LiHe₃⁸⁺ as an irregular planar cluster: a lower bound from the local energy, built term by term

An electron moves around these fixed nuclei, with positions (x, y, z) in bohr:
  1: charge 3 at (0.06, −0.25, 0)
  2: charge 2 at (0.83, 0.22, 0)
  3: charge 2 at (−0.19, 0.52, 0)
  4: charge 2 at (−0.86, 0.11, 0)
E is the ground-state energy. In atomic units, without the constant repulsion between the nuclei, H = −∇²/2 + V, where V is the sum over the nuclei of −(charge)/(distance from the nucleus). Write Δ for ∇².
A variational calculation with many Gaussians gives E ≈ −11.71 (computed). The task is to prove a lower bound without a basis set.

Terms that are alike share a coefficient, and are written as sums:
  Σ is over all the nuclei
  Σ_A is over nucleus 1
  Σ_B is over nucleus 2
  Σ_C is over nucleus 3
  Σ_D is over nucleus 4
  Σ_L is over the pair (3, 4), 0.79 apart
  Σ_M is over the pair (1, 2), 0.90 apart
  Σ_N is over the pair (1, 4), 0.99 apart
  Σ_O is over the pair (2, 3), 1.1 apart
Inside a sum, a is the electron's distance from the first nucleus and b from the second. So |∇a| = 1 and Δa = 2/a, and c = ∇a·∇b is the cosine of the angle between the directions to the two nuclei. Also r² = x² + y² + z².

The local energy of φ = exp(−S) is
  W = Hφ/φ = V + ΔS/2 − |∇S|²/2.
For any state ψ, integration by parts gives ⟨ψ|H − W|ψ⟩ = ∫|∇ψ − ψ∇φ/φ|²/2 ≥ 0, so E ≥ inf W (Barta's inequality). Here S must be finite inside the region. It may have cusps, but no kink across a surface, which would add a delta function to W. W is concave in the coefficients of S, so optimizing them is a convex problem with one constraint for each configuration, and only a few constraints are active. Adding a multiple of f to S changes W at the rate Δf/2 − ∇S·∇f. It can raise the best bound by at most its coefficient times the sum of these rates, weighted by the active constraints' Lagrange multipliers. Limits are for ε → 0⁺. Where W diverges, the constraint is that its leading coefficient is not negative, and the rates are those of that coefficient. The rates use the printed coefficients. Multipliers and optimized values are only computed. The multipliers add up to 1, apart from those where W diverges, and negligible ones are left out. “Proved” means that W ≥ the bound was verified for all configurations by interval arithmetic on boxes, with 1/r as a coordinate far away, and with each pole bounded through its coefficient. Proved bounds are rounded down, and the gaps and their percentages come from the bounds and E as printed.

Start with S = α Σ_A(a) + β Σ_B(a) + γ Σ_C(a) + δ Σ_D(a), a product of orbitals on all the nuclei. W's poles at the nuclei must not be negative, so α ≥ 3, β ≥ 2, γ ≥ 2 and δ ≥ 2. But far away all the ∇a are parallel, so |∇S|² tends to at least 81, and the best bound is only −81/2. S needs each cusp only near its own nucleus.

Each new term comes from a scan of simple ones, with additive constants sized from the variational calculation. Every candidate in turn is added, with all the coefficients roughly optimized, and one is picked by how close its bound comes to the computed E, with a penalty for a long formula. The other candidates shown are sampled afterwards, favouring those that gain, but leaving out any that beat it or nearly tie. Pairs of the candidates shown are tried too, though some may be skipped. A pair is kept only if it looks clearly better than those tried that include the term picked and have no tiny coefficient. The search also tries dropping a term that it added earlier, or changing any additive constant in it. These tries are reported only when they are adopted.

Round 1. About 420 candidates are tried for a term ηf, including these:
  f = ln(5 Σ_A(exp(−1.5a)) + Σ_B(exp(−1.5a)) + Σ_C(exp(−1.5a)) + Σ_D(exp(−1.5a))).
  f = ln(Σ(a)), for which, with m for the sum, ∇m = Σ((1)∇a), Δm = Σ(2/a) and Δf = Δm/m − |∇m|²/m².
  f = Σ_M(a/(a + b)), Δf = Σ_M(2/(a(a + b)) − 2(2 + c)/(a + b)² − 2a/(b(a + b)²) + 4a(1 + c)/(a + b)³).
  f = ln(Σ(exp(−3a))), for which, with m for the sum, ∇m = Σ((−3 exp(−3a))∇a), Δm = Σ((9 − 6/a) exp(−3a)) and Δf = Δm/m − |∇m|²/m².
  f = Σ_C(1/(0.05 + a²)), Δf = Σ_C(8a²/(0.05 + a²)³ − 6/(0.05 + a²)²).
With all the coefficients optimized again:
  f | best η | bound
  ln(5 Σ_A(exp(−1.5a)) + Σ_B(exp(−1.5a)) + Σ_C(exp(−1.5a)) + Σ_D(exp(−1.5a))) | −3.9 | −12.1
  ln(Σ(a)) | 6.9 | −31.2
  Σ_M(a/(a + b)) | no gain (meaning under about 1% of what is left to gain)
  ln(Σ(exp(−3a))) | −0.79 | −12.4
  Σ_C(1/(0.05 + a²)) | no gain
Keep ln(5 Σ_A(exp(−1.5a)) + Σ_B(exp(−1.5a)) + Σ_C(exp(−1.5a)) + Σ_D(exp(−1.5a))), so that S = α Σ_A(a) + β Σ_B(a) + γ Σ_C(a) + δ Σ_D(a) + η ln(5 Σ_A(exp(−1.5a)) + Σ_B(exp(−1.5a)) + Σ_C(exp(−1.5a)) + Σ_D(exp(−1.5a))).
With η = −3.9, δ = −0.18, γ = 0.3, β = −0.15 and α = −1.84, E ≥ −12.15 is proved, which leaves a gap of 0.44 to the computed E.
At the optimum, the active constraints are:
  (1) (−0.21, 0.34, 0.29), 0.34 from nucleus 3: multiplier 0.62
  (2) (0.23, −0.4, 0), 0.23 from nucleus 1: multiplier 0.3
  (3) (−0.8, −0.05, 0), 0.17 from nucleus 4: multiplier 0.08

Round 2. About 410 candidates are tried for a term ζf, including these:
  f = ln(Σ_A(exp(−3a)) + 0.5 Σ_B(exp(−3a)) + Σ_C(exp(−3a)) + Σ_D(exp(−3a))).
  f = ln(Σ(1/(1 + a))), for which, with m for the sum, ∇m = Σ((−1/(1 + a)²)∇a), Δm = Σ(2/(1 + a)³ − 2/(a(1 + a)²)) and Δf = Δm/m − |∇m|²/m².
  f = ln(Σ(1/(2 + a))), for which, with m for the sum, ∇m = Σ((−1/(2 + a)²)∇a), Δm = Σ(2/(2 + a)³ − 2/(a(2 + a)²)) and Δf = Δm/m − |∇m|²/m².
  f = ln(Σ(a)).
With all the coefficients optimized again:
  f | rates at (1), (2), (3) | weighted sum | best ζ | bound
  ln(Σ_A(exp(−3a)) + 0.5 Σ_B(exp(−3a)) + Σ_C(exp(−3a)) + Σ_D(exp(−3a))) | −0.12, −0.41, −8.9 | −0.91 | −0.19 | −12.05
  ln(Σ(1/(1 + a))) | −0.015, 0.46, −0.89 | 0.058 | 1.4 | −12.06
  ln(Σ(1/(2 + a))) | −0.058, 0.29, −0.41 | 0.018 | 2.4 | −12.09
  ln(Σ(a)) | 0.23, −1.5, 0.36 | −0.28 | −0.48 | −12.04
Some of their pairs, including the one that looked best, as ζf + κg:
  f | g | best ζ, κ | bound
  ln(Σ(1/(1 + a))) | ln(Σ(a)) | 0.81, −0.29 | −12.03
  ln(Σ_A(exp(−3a)) + 0.5 Σ_B(exp(−3a)) + Σ_C(exp(−3a)) + Σ_D(exp(−3a))) | ln(Σ(a)) | −0.18, −0.36 | −12.00
  ln(Σ_A(exp(−3a)) + 0.5 Σ_B(exp(−3a)) + Σ_C(exp(−3a)) + Σ_D(exp(−3a))) | ln(Σ(1/(2 + a))) | −0.25, 2.3 | −11.98
  ln(Σ_A(exp(−3a)) + 0.5 Σ_B(exp(−3a)) + Σ_C(exp(−3a)) + Σ_D(exp(−3a))) | ln(Σ(1/(1 + a))) | −0.21, 1.4 | −11.95
Keep ln(Σ_A(exp(−3a)) + 0.5 Σ_B(exp(−3a)) + Σ_C(exp(−3a)) + Σ_D(exp(−3a))) and ln(Σ(1/(1 + a))), so that S = α Σ_A(a) + β Σ_B(a) + γ Σ_C(a) + δ Σ_D(a) + η ln(5 Σ_A(exp(−1.5a)) + Σ_B(exp(−1.5a)) + Σ_C(exp(−1.5a)) + Σ_D(exp(−1.5a))) + ζ ln(Σ_A(exp(−3a)) + 0.5 Σ_B(exp(−3a)) + Σ_C(exp(−3a)) + Σ_D(exp(−3a))) + κ ln(Σ(1/(1 + a))).
With κ = 1.36, ζ = −0.2, η = −3.35, δ = 0.11, γ = 0.348, β = 0.131 and α = −1.325, E ≥ −11.96 is proved, which leaves a gap of 0.25.
At the optimum, the active constraints are:
  (1) (−0.28, 0.18, 0.27), 0.44 from nucleus 3: multiplier 0.44
  (2) (0.15, 0.02, 0.41), 0.50 from nucleus 1: multiplier 0.33
  (3) (0.11, −0.42, 0), 0.18 from nucleus 1: multiplier 0.21
  (4) (1/ε, 0.1/ε, 0), far away: multiplier 0.02
  (5) (0.83 + ε, 0.22, 0), on nucleus 2: εW → β − 0.583η − 2.44ζ − 0.42κ − 2 (to three digits), multiplier 0.24
  (6) (ε − 0.19, 0.52, 0), on nucleus 3: εW → γ − 0.501η − 2.49ζ − 0.385κ − 2 (to three digits), multiplier 0.16

Round 3. About 400 candidates are tried for a term νf, including these:
  f = ln(Σ_A(exp(−3a)) + 30 Σ_B(exp(−3a)) + Σ_C(exp(−3a)) + Σ_D(exp(−3a))).
  f = Σ_N(ab/(a + b)), Δf = Σ_N(2a/(b(a + b)) + 2b/(a(a + b)) + 2c/(a + b) − 2a(2 + c)/(a + b)² − 2b(2 + c)/(a + b)² + 4ab(1 + c)/(a + b)³).
  f = x²/√(0.5 + r²), Δf = −7x²/((0.5 + r²)√(0.5 + r²)) + 3r²x²/((0.5 + r²)²√(0.5 + r²)) + 2/√(0.5 + r²).
  f = 1/(0.2 + r²), Δf = 8r²/(0.2 + r²)³ − 6/(0.2 + r²)².
  f = Σ_L(ab/(1 + a + b)), Δf = Σ_L(2a/(b(1 + a + b)) + 2b/(a(1 + a + b)) + 2c/(1 + a + b) − 2a(2 + c)/(1 + a + b)² − 2b(2 + c)/(1 + a + b)² + 4ab(1 + c)/(1 + a + b)³).
  f = x²y²/(0.5 + r²)², Δf = 2x²/(0.5 + r²)² + 2y²/(0.5 + r²)² − 44x²y²/(0.5 + r²)³ + 24r²x²y²/(0.5 + r²)⁴.
One more from the sample is left out, because its weighted sum of rates is unreliable.
With all the coefficients optimized again:
  f | rates at (1), (2), (3), (4), (5), (6) | weighted sum | best ν | bound
  ln(Σ_A(exp(−3a)) + 30 Σ_B(exp(−3a)) + Σ_C(exp(−3a)) + Σ_D(exp(−3a))) | 2.2, −0.26, 1.4, 15, −3.0, −1.2 | 0.56 | 0.018 | −11.943
  Σ_N(ab/(a + b)) | −0.14, −0.70, 0.86, −2.4, 0, 0 | −0.16 | −0.023 | −11.944
  x²/√(0.5 + r²) | 0.23, 0.86, 0.91, −4.8, 0, 0 | 0.48 | 0.010 | −11.943
  1/(0.2 + r²) | 4.6, 10, 15, 0, 0, 0 | 8.5 | 0.0050 | −11.909
  Σ_L(ab/(1 + a + b)) | 0.35, −0.19, −1.1, −2.4, 0, 0.44 | −0.12 | −0.14 | −11.938
  x²y²/(0.5 + r²)² | 0.048, 0.046, 0.16, 0, 0, 0 | 0.070 | no gain
Keep 1/(0.2 + r²), so that S = α Σ_A(a) + β Σ_B(a) + γ Σ_C(a) + δ Σ_D(a) + η ln(5 Σ_A(exp(−1.5a)) + Σ_B(exp(−1.5a)) + Σ_C(exp(−1.5a)) + Σ_D(exp(−1.5a))) + ζ ln(Σ_A(exp(−3a)) + 0.5 Σ_B(exp(−3a)) + Σ_C(exp(−3a)) + Σ_D(exp(−3a))) + κ ln(Σ(1/(1 + a))) + ν/(0.2 + r²).
With ν = 0.005, κ = 1.3, ζ = −0.2, η = −3.3, δ = 0.11, γ = 0.353, β = 0.135 and α = −1.27, E ≥ −11.913 is proved, which leaves a gap of 0.20.
At the optimum, the active constraints with the largest multipliers, apart from those where W diverges, are:
  (1) (−0.26, 0.14, 0.24), 0.45 from nucleus 3: multiplier 0.42
  (2) (0.14, −0.52, 0), 0.28 from nucleus 1: multiplier 0.38
  (3) (0.1, 0.1, 0), 0.35 from nucleus 1: multiplier 0.15
  (4) (−0.02, 0.01, 0.46), 0.53 from nucleus 1: multiplier 0.04

Round 4. About 390 candidates are tried for a term τf, including these:
  f = Σ_L(1/(a + b)), Δf = Σ_L(−2/(a(a + b)²) − 2/(b(a + b)²) + 4(1 + c)/(a + b)³).
  f = Σ_A(√(0.5 + a²)), Δf = Σ_A(3/√(0.5 + a²) − a²/((0.5 + a²)√(0.5 + a²))).
  f = y/(0.05 + r²), Δf = 8r²y/(0.05 + r²)³ − 10y/(0.05 + r²)².
  f = ln(Σ_A(exp(−4a)) + Σ_B(exp(−4a)) + 30 Σ_C(exp(−4a)) + Σ_D(exp(−4a))).
  f = Σ_L((a − b)⁴), Δf = Σ_L(8(a − b)³/a − 8(a − b)³/b + 24(1 − c)(a − b)²).
  f = Σ_N(ln(a² + b²)), Δf = Σ_N(12/(a² + b²) − 4a²/(a² + b²)² − 4b²/(a² + b²)² − 8abc/(a² + b²)²).
  f = ln(Σ_A(exp(−2.5a)) + Σ_B(exp(−2.5a)) + 10 Σ_C(exp(−2.5a)) + Σ_D(exp(−2.5a))).
With all the coefficients optimized again:
  f | best τ | bound
  Σ_L(1/(a + b)) | no gain
  Σ_A(√(0.5 + a²)) | 0.079 | −11.888
  y/(0.05 + r²) | −0.0016 | −11.896
  ln(Σ_A(exp(−4a)) + Σ_B(exp(−4a)) + 30 Σ_C(exp(−4a)) + Σ_D(exp(−4a))) | −0.030 | −11.877
  Σ_L((a − b)⁴) | no gain
  Σ_N(ln(a² + b²)) | no gain
  ln(Σ_A(exp(−2.5a)) + Σ_B(exp(−2.5a)) + 10 Σ_C(exp(−2.5a)) + Σ_D(exp(−2.5a))) | −0.099 | −11.872
Keep ln(Σ_A(exp(−2.5a)) + Σ_B(exp(−2.5a)) + 10 Σ_C(exp(−2.5a)) + Σ_D(exp(−2.5a))), so that S = α Σ_A(a) + β Σ_B(a) + γ Σ_C(a) + δ Σ_D(a) + η ln(5 Σ_A(exp(−1.5a)) + Σ_B(exp(−1.5a)) + Σ_C(exp(−1.5a)) + Σ_D(exp(−1.5a))) + ζ ln(Σ_A(exp(−3a)) + 0.5 Σ_B(exp(−3a)) + Σ_C(exp(−3a)) + Σ_D(exp(−3a))) + κ ln(Σ(1/(1 + a))) + ν/(0.2 + r²) + τ ln(Σ_A(exp(−2.5a)) + Σ_B(exp(−2.5a)) + 10 Σ_C(exp(−2.5a)) + Σ_D(exp(−2.5a))).
With τ = −0.1, ν = 0.0065, κ = 1.3, ζ = −0.1, η = −3.54, δ = 0.075, γ = 0.238, β = 0.102 and α = −1.42, E ≥ −11.877 is proved, which leaves a gap of 0.17.
At the optimum, the active constraints with the largest multipliers are:
  (1) (0.19, −0.33, 0.34), 0.37 from nucleus 1: multiplier 0.399
  (2) (−0.36, 0.07, 0), 0.48 from nucleus 3: multiplier 0.2
  (3) (−0.02, −0.51, 0), 0.27 from nucleus 1: multiplier 0.19
  (4) (0.12, 0.04, 0), 0.30 from nucleus 1: multiplier 0.12

Round 5. About 390 candidates are tried for a term ξf, including these:
  f = Σ_O(1/(0.2 + ab)), Δf = Σ_O(−2a/(b(0.2 + ab)²) − 2b/(a(0.2 + ab)²) − 2c/(0.2 + ab)² + 2a²/(0.2 + ab)³ + 2b²/(0.2 + ab)³ + 4abc/(0.2 + ab)³).
  f = z²/(0.2 + r²)², Δf = 2/(0.2 + r²)² − 28z²/(0.2 + r²)³ + 24r²z²/(0.2 + r²)⁴.
  f = Σ_O(1/(0.5 + ab)), Δf = Σ_O(−2a/(b(0.5 + ab)²) − 2b/(a(0.5 + ab)²) − 2c/(0.5 + ab)² + 2a²/(0.5 + ab)³ + 2b²/(0.5 + ab)³ + 4abc/(0.5 + ab)³).
  f = ln(Σ_A(exp(−2.5a)) + Σ_B(exp(−2.5a)) + Σ_C(exp(−2.5a)) + 1.5 Σ_D(exp(−2.5a))).
  f = √(0.5 + r²), Δf = 3/√(0.5 + r²) − r²/((0.5 + r²)√(0.5 + r²)).
With all the coefficients optimized again:
  f | best ξ | bound
  Σ_O(1/(0.2 + ab)) | −0.0025 | −11.862
  z²/(0.2 + r²)² | 0.0010 | −11.870
  Σ_O(1/(0.5 + ab)) | −0.013 | −11.861
  ln(Σ_A(exp(−2.5a)) + Σ_B(exp(−2.5a)) + Σ_C(exp(−2.5a)) + 1.5 Σ_D(exp(−2.5a))) | 0.16 | −11.866
  √(0.5 + r²) | 0.29 | −11.836
Keep √(0.5 + r²), so that S = α Σ_A(a) + β Σ_B(a) + γ Σ_C(a) + δ Σ_D(a) + η ln(5 Σ_A(exp(−1.5a)) + Σ_B(exp(−1.5a)) + Σ_C(exp(−1.5a)) + Σ_D(exp(−1.5a))) + ζ ln(Σ_A(exp(−3a)) + 0.5 Σ_B(exp(−3a)) + Σ_C(exp(−3a)) + Σ_D(exp(−3a))) + κ ln(Σ(1/(1 + a))) + ν/(0.2 + r²) + τ ln(Σ_A(exp(−2.5a)) + Σ_B(exp(−2.5a)) + 10 Σ_C(exp(−2.5a)) + Σ_D(exp(−2.5a))) + ξ√(0.5 + r²).
With ξ = 0.3, τ = −0.15, ν = 0.007, κ = 1.04, ζ = −0.1, η = −3.43, δ = 0.005, γ = 0.075, β = 0.033 and α = −1.45, E ≥ −11.84 is proved, which leaves a gap of 0.13.

In all, S = −1.45 Σ_A(a) + 0.033 Σ_B(a) + 0.075 Σ_C(a) + 0.005 Σ_D(a) − 3.43 ln(5 Σ_A(exp(−1.5a)) + Σ_B(exp(−1.5a)) + Σ_C(exp(−1.5a)) + Σ_D(exp(−1.5a))) − 0.1 ln(Σ_A(exp(−3a)) + 0.5 Σ_B(exp(−3a)) + Σ_C(exp(−3a)) + Σ_D(exp(−3a))) + 1.04 ln(Σ(1/(1 + a))) + 0.007/(0.2 + r²) − 0.15 ln(Σ_A(exp(−2.5a)) + Σ_B(exp(−2.5a)) + 10 Σ_C(exp(−2.5a)) + Σ_D(exp(−2.5a))) + 0.3√(0.5 + r²)
gives E ≥ −11.84. The gap is 1.1% of the binding energy, −E.